H₆⁵⁺ as a regular hexagon: a lower bound from the local energy, built term by term

An electron moves around these fixed nuclei, with positions (x, y, z) in bohr:
  1: charge 1 at (2.8, 0, 0)
  2: charge 1 at (1.4, 2.42, 0)
  3: charge 1 at (−1.4, 2.42, 0)
  4: charge 1 at (−2.8, 0, 0)
  5: charge 1 at (−1.4, −2.42, 0)
  6: charge 1 at (1.4, −2.42, 0)
E is the ground-state energy. In atomic units, without the constant repulsion between the nuclei, H = −∇²/2 + V, where V is the sum over the nuclei of −(charge)/(distance from the nucleus). Write Δ for ∇².
A variational calculation with many Gaussians gives E ≈ −2.0200 (computed). The task is to prove a lower bound without a basis set.

Terms that are alike share a coefficient, and are written as sums:
  Σ is over all the nuclei
  Σ_K is over the pairs (1, 2), (1, 6), (2, 3), (3, 4), (4, 5) and (5, 6), 2.8 apart
  Σ_L is over the pairs (1, 4), (2, 5) and (3, 6), 5.6 apart
Inside a sum, a is the electron's distance from the first nucleus and b from the second. So |∇a| = 1 and Δa = 2/a, and c = ∇a·∇b is the cosine of the angle between the directions to the two nuclei. Also r² = x² + y² + z².

The local energy of φ = exp(−S) is
  W = Hφ/φ = V + ΔS/2 − |∇S|²/2.
For any state ψ, integration by parts gives ⟨ψ|H − W|ψ⟩ = ∫|∇ψ − ψ∇φ/φ|²/2 ≥ 0, so E ≥ inf W (Barta's inequality). Here S must be finite inside the region. It may have cusps, but no kink across a surface, which would add a delta function to W. W is concave in the coefficients of S, so optimizing them is a convex problem with one constraint for each configuration, and only a few constraints are active. Adding a multiple of f to S changes W at the rate Δf/2 − ∇S·∇f. It can raise the best bound by at most its coefficient times the sum of these rates, weighted by the active constraints' Lagrange multipliers. Limits are for ε → 0⁺. Where W diverges, the constraint is that its leading coefficient is not negative, and the rates are those of that coefficient. The rates use the printed coefficients. Multipliers and optimized values are only computed. The multipliers add up to 1, apart from those where W diverges, and negligible ones are left out. “Proved” means that W ≥ the bound was verified for all configurations by interval arithmetic on boxes, with 1/r as a coordinate far away, and with each pole bounded through its coefficient. Proved bounds are rounded down, and the gaps and their percentages come from the bounds and E as printed.

Start with S = α Σ(a), a product of orbitals on all the nuclei. W's poles at the nuclei must not be negative, so α ≥ 1. But far away all the ∇a are parallel, so |∇S|² tends to at least 36, and the best bound is only −18. S needs each cusp only near its own nucleus.

Each new term comes from a scan of simple ones, with additive constants sized from the variational calculation. Every candidate in turn is added, with all the coefficients roughly optimized, and one is picked by how close its bound comes to the computed E, with a penalty for a long formula. The other candidates shown are sampled afterwards, favouring those that gain, but leaving out any that beat it or nearly tie. Pairs of the candidates shown are tried too, though some may be skipped. A pair is kept only if it looks clearly better than those tried that include the term picked and have no tiny coefficient. The search also tries dropping a term that it added earlier. These tries are reported only when they are adopted.

Round 1. About 80 candidates are tried for a term βf, including these:
  f = Σ_L((a − b)⁴), Δf = Σ_L(8(a − b)³/a − 8(a − b)³/b + 24(1 − c)(a − b)²).
  f = Σ(√(2 + a²)), Δf = Σ(3/√(2 + a²) − a²/((2 + a²)√(2 + a²))).
  f = Σ(√(5 + a²)), Δf = Σ(3/√(5 + a²) − a²/((5 + a²)√(5 + a²))).
  f = ln(Σ(exp(−0.5a))), for which, with m for the sum, ∇m = Σ((−0.5 exp(−0.5a))∇a), Δm = Σ((0.25 − 1/a) exp(−0.5a)) and Δf = Δm/m − |∇m|²/m².
With all the coefficients optimized again:
  f | best β | bound
  Σ_L((a − b)⁴) | −0.0012 | −2.31
  Σ(√(2 + a²)) | −1.6 | −2.38
  Σ(√(5 + a²)) | −1.4 | −2.29
  ln(Σ(exp(−0.5a))) | −3.9 | −2.09
Keep ln(Σ(exp(−0.5a))), so that S = α Σ(a) + β ln(Σ(exp(−0.5a))).
With β = −3.9 and α = −0.06, E ≥ −2.092 is proved, which leaves a gap of 0.072 to the computed E.
At the optimum, the active constraint is:
  (1) (1.32, 2.29, 0.74), 0.76 from nucleus 2: multiplier 1

Round 2. About 70 candidates are tried for a term γf, including these:
  f = ln(Σ(exp(−2a))), for which, with m for the sum, ∇m = Σ((−2 exp(−2a))∇a), Δm = Σ((4 − 4/a) exp(−2a)) and Δf = Δm/m − |∇m|²/m².
  f = Σ(1/(0.5 + a²)), Δf = Σ(8a²/(0.5 + a²)³ − 6/(0.5 + a²)²).
  f = Σ_K(1/(a + b)), Δf = Σ_K(−2/(a(a + b)²) − 2/(b(a + b)²) + 4(1 + c)/(a + b)³).
  f = Σ_L(1/(a + b)), Δf = Σ_L(−2/(a(a + b)²) − 2/(b(a + b)²) + 4(1 + c)/(a + b)³).
  f = 1/(5 + r²), Δf = 8r²/(5 + r²)³ − 6/(5 + r²)².
  f = Σ_L(ab/(0.5 + a + b)), Δf = Σ_L(2a/(b(0.5 + a + b)) + 2b/(a(0.5 + a + b)) + 2c/(0.5 + a + b) − 2a(2 + c)/(0.5 + a + b)² − 2b(2 + c)/(0.5 + a + b)² + 4ab(1 + c)/(0.5 + a + b)³).
  f = ln(Σ(1/(5 + a²))), for which, with m for the sum, ∇m = Σ((−2a/(5 + a²)²)∇a), Δm = Σ(8a²/(5 + a²)³ − 6/(5 + a²)²) and Δf = Δm/m − |∇m|²/m².
With all the coefficients optimized again:
  f | rate at (1) | best γ | bound
  ln(Σ(exp(−2a))) | −0.58 | −0.017 | −2.082
  Σ(1/(0.5 + a²)) | 0.62 | 0.020 | −2.080
  Σ_K(1/(a + b)) | 0.081 | 0.32 | −2.067
  Σ_L(1/(a + b)) | 0.016 | 0.77 | −2.081
  1/(5 + r²) | 0.013 | 0.21 | −2.088
  Σ_L(ab/(0.5 + a + b)) | −0.032 | −0.58 | −2.080
  ln(Σ(1/(5 + a²))) | −0.034 | −0.35 | −2.078
Keep Σ_K(1/(a + b)), so that S = α Σ(a) + β ln(Σ(exp(−0.5a))) + γ Σ_K(1/(a + b)).
With γ = 0.3, β = −4 and α = −0.05, E ≥ −2.07 is proved, which leaves a gap of 0.050.
At the optimum, the active constraints are:
  (1) (1.47, 2.54, 1.04), 1.0 from nucleus 2: multiplier 0.66
  (2) (2.3, 0, 0), 0.50 from nucleus 1: multiplier 0.34

Round 3. About 60 candidates are tried for a term δf, including these:
  f = Σ_K(ln(5 + ab)), Δf = Σ_K(2a/(b(5 + ab)) + 2b/(a(5 + ab)) + 2c/(5 + ab) − a²/(5 + ab)² − b²/(5 + ab)² − 2abc/(5 + ab)²).
  f = Σ_L(1/(a + b)).
  f = Σ_L((a − b)⁴).
  f = z²/(5 + r²), Δf = 2/(5 + r²) − 14z²/(5 + r²)² + 8r²z²/(5 + r²)³.
  f = ln(Σ(exp(−2a))).
  f = ln(Σ(exp(−1.2a))), for which, with m for the sum, ∇m = Σ((−1.2 exp(−1.2a))∇a), Δm = Σ((1.44 − 2.4/a) exp(−1.2a)) and Δf = Δm/m − |∇m|²/m².
With all the coefficients optimized again:
  f | rates at (1), (2) | weighted sum | best δ | bound
  Σ_K(ln(5 + ab)) | −1.06, 1.91 | −0.050 | −0.11 | −2.062
  Σ_L(1/(a + b)) | 0.0571, −0.110 | 0.00029 | no gain (meaning under about 1% of what is left to gain)
  Σ_L((a − b)⁴) | 100, 300 | 170 | 0.000043 | −2.061
  z²/(5 + r²) | −0.080, 0.097 | −0.020 | no gain
  ln(Σ(exp(−2a))) | 0.49, −2.8 | −0.63 | −0.017 | −2.059
  ln(Σ(exp(−1.2a))) | 0.40, −1.3 | −0.18 | −0.087 | −2.054
Keep ln(Σ(exp(−1.2a))), so that S = α Σ(a) + β ln(Σ(exp(−0.5a))) + γ Σ_K(1/(a + b)) + δ ln(Σ(exp(−1.2a))).
With δ = −0.09, γ = 0.4, β = −3.61 and α = −0.03, E ≥ −2.056 is proved, which leaves a gap of 0.036.
At the optimum, the active constraints are:
  (1) (0, 0, 0), 2.8 from nuclei 1, 2, 3, 4, 5 and 6: multiplier 0.47
  (2) (1.7, 3, 0.8), 1.0 from nucleus 2: multiplier 0.41
  (3) (2.5, 0, 0), 0.30 from nucleus 1: multiplier 0.12

Round 4. About 60 candidates are tried for a term ηf, including these:
  f = √(5 + r²), Δf = 3/√(5 + r²) − r²/((5 + r²)√(5 + r²)).
  f = Σ(1/(0.5 + a²)).
  f = Σ_L(ab/(0.5 + a + b)).
  f = Σ_L(ab/(2 + a + b)), Δf = Σ_L(2a/(b(2 + a + b)) + 2b/(a(2 + a + b)) + 2c/(2 + a + b) − 2a(2 + c)/(2 + a + b)² − 2b(2 + c)/(2 + a + b)² + 4ab(1 + c)/(2 + a + b)³).
With all the coefficients optimized again:
  f | rates at (1), (2), (3) | weighted sum | best η | bound
  √(5 + r²) | 0.67, −0.77, 0.80 | 0.095 | 0.37 | −2.040
  Σ(1/(0.5 + a²)) | 0.066, 1.2, −5.9 | −0.18 | −0.0046 | −2.053
  Σ_L(ab/(0.5 + a + b)) | 0.040, −1.1, 2.6 | −0.12 | −0.25 | −2.041
  Σ_L(ab/(2 + a + b)) | 0.104, −1.05, 2.24 | −0.11 | −0.34 | −2.038
Keep Σ_L(ab/(2 + a + b)), so that S = α Σ(a) + β ln(Σ(exp(−0.5a))) + γ Σ_K(1/(a + b)) + δ ln(Σ(exp(−1.2a))) + η Σ_L(ab/(2 + a + b)).
With η = −0.34, δ = −0.2, γ = 0.21, β = −3.72 and α = 0.012, E ≥ −2.0385 is proved, which leaves a gap of 0.019.
At the optimum, the active constraints are:
  (1) (0, 0, 1.75), 3.3 from nuclei 1, 2, 3, 4, 5 and 6: multiplier 0.61
  (2) (2.8, 0, 0.6), 0.60 from nucleus 1: multiplier 0.22
  (3) (2.64, 0.26, 0), 0.31 from nucleus 1: multiplier 0.12
  (4) (1.7, 1, 0), 1.5 from nuclei 1 and 2: multiplier 0.05

Round 5. About 50 candidates are tried for a term ζf, including these:
  f = Σ_K(ln(2 + (a − b)²)), Δf = Σ_K(4(a − b)/(a(2 + (a − b)²)) − 4(a − b)/(b(2 + (a − b)²)) + 4(1 − c)/(2 + (a − b)²) + 8(a − b)²(c − 1)/(2 + (a − b)²)²).
  f = Σ(ln(0.5 + a)), Δf = Σ(2/(a(0.5 + a)) − 1/(0.5 + a)²).
  f = ln(Σ(exp(−2a))).
  f = z²/(5 + r²)², Δf = 2/(5 + r²)² − 28z²/(5 + r²)³ + 24r²z²/(5 + r²)⁴.
  f = Σ_L(ln(2 + (a − b)²)), Δf = Σ_L(4(a − b)/(a(2 + (a − b)²)) − 4(a − b)/(b(2 + (a − b)²)) + 4(1 − c)/(2 + (a − b)²) + 8(a − b)²(c − 1)/(2 + (a − b)²)²).
  f = 1/(5 + r²).
With all the coefficients optimized again:
  f | rates at (1), (2), (3), (4) | weighted sum | best ζ | bound
  Σ_K(ln(2 + (a − b)²)) | 2.2, −1.3, −3.0, 1.2 | 0.76 | 0.0090 | −2.0337
  Σ(ln(0.5 + a)) | −0.45, −0.14, 2.7, 0.54 | 0.046 | 0.017 | −2.0374
  ln(Σ(exp(−2a))) | 1.75, −1.19, −4.94, 0.456 | 0.24 | 0.034 | −2.0335
  z²/(5 + r²)² | −0.051, −0.0013, 0.0069, 0.013 | −0.030 | −0.12 | −2.0355
  Σ_L(ln(2 + (a − b)²)) | 4.3, −0.89, −1.2, 0.42 | 2.3 | 0.0030 | −2.0352
  1/(5 + r²) | 0.024, 0.016, −0.0068, −0.013 | 0.017 | 0.24 | −2.0349
Keep ln(Σ(exp(−2a))), so that S = α Σ(a) + β ln(Σ(exp(−0.5a))) + γ Σ_K(1/(a + b)) + δ ln(Σ(exp(−1.2a))) + η Σ_L(ab/(2 + a + b)) + ζ ln(Σ(exp(−2a))).
With ζ = 0.03, η = −0.3, δ = −0.32, γ = 0.25, β = −3.353 and α = 0.021, E ≥ −2.034 is proved, which leaves a gap of 0.014.

In all, S = 0.021 Σ(a) − 3.353 ln(Σ(exp(−0.5a))) + 0.25 Σ_K(1/(a + b)) − 0.32 ln(Σ(exp(−1.2a))) − 0.3 Σ_L(ab/(2 + a + b)) + 0.03 ln(Σ(exp(−2a)))
gives E ≥ −2.034. The gap is 0.69% of the binding energy, −E.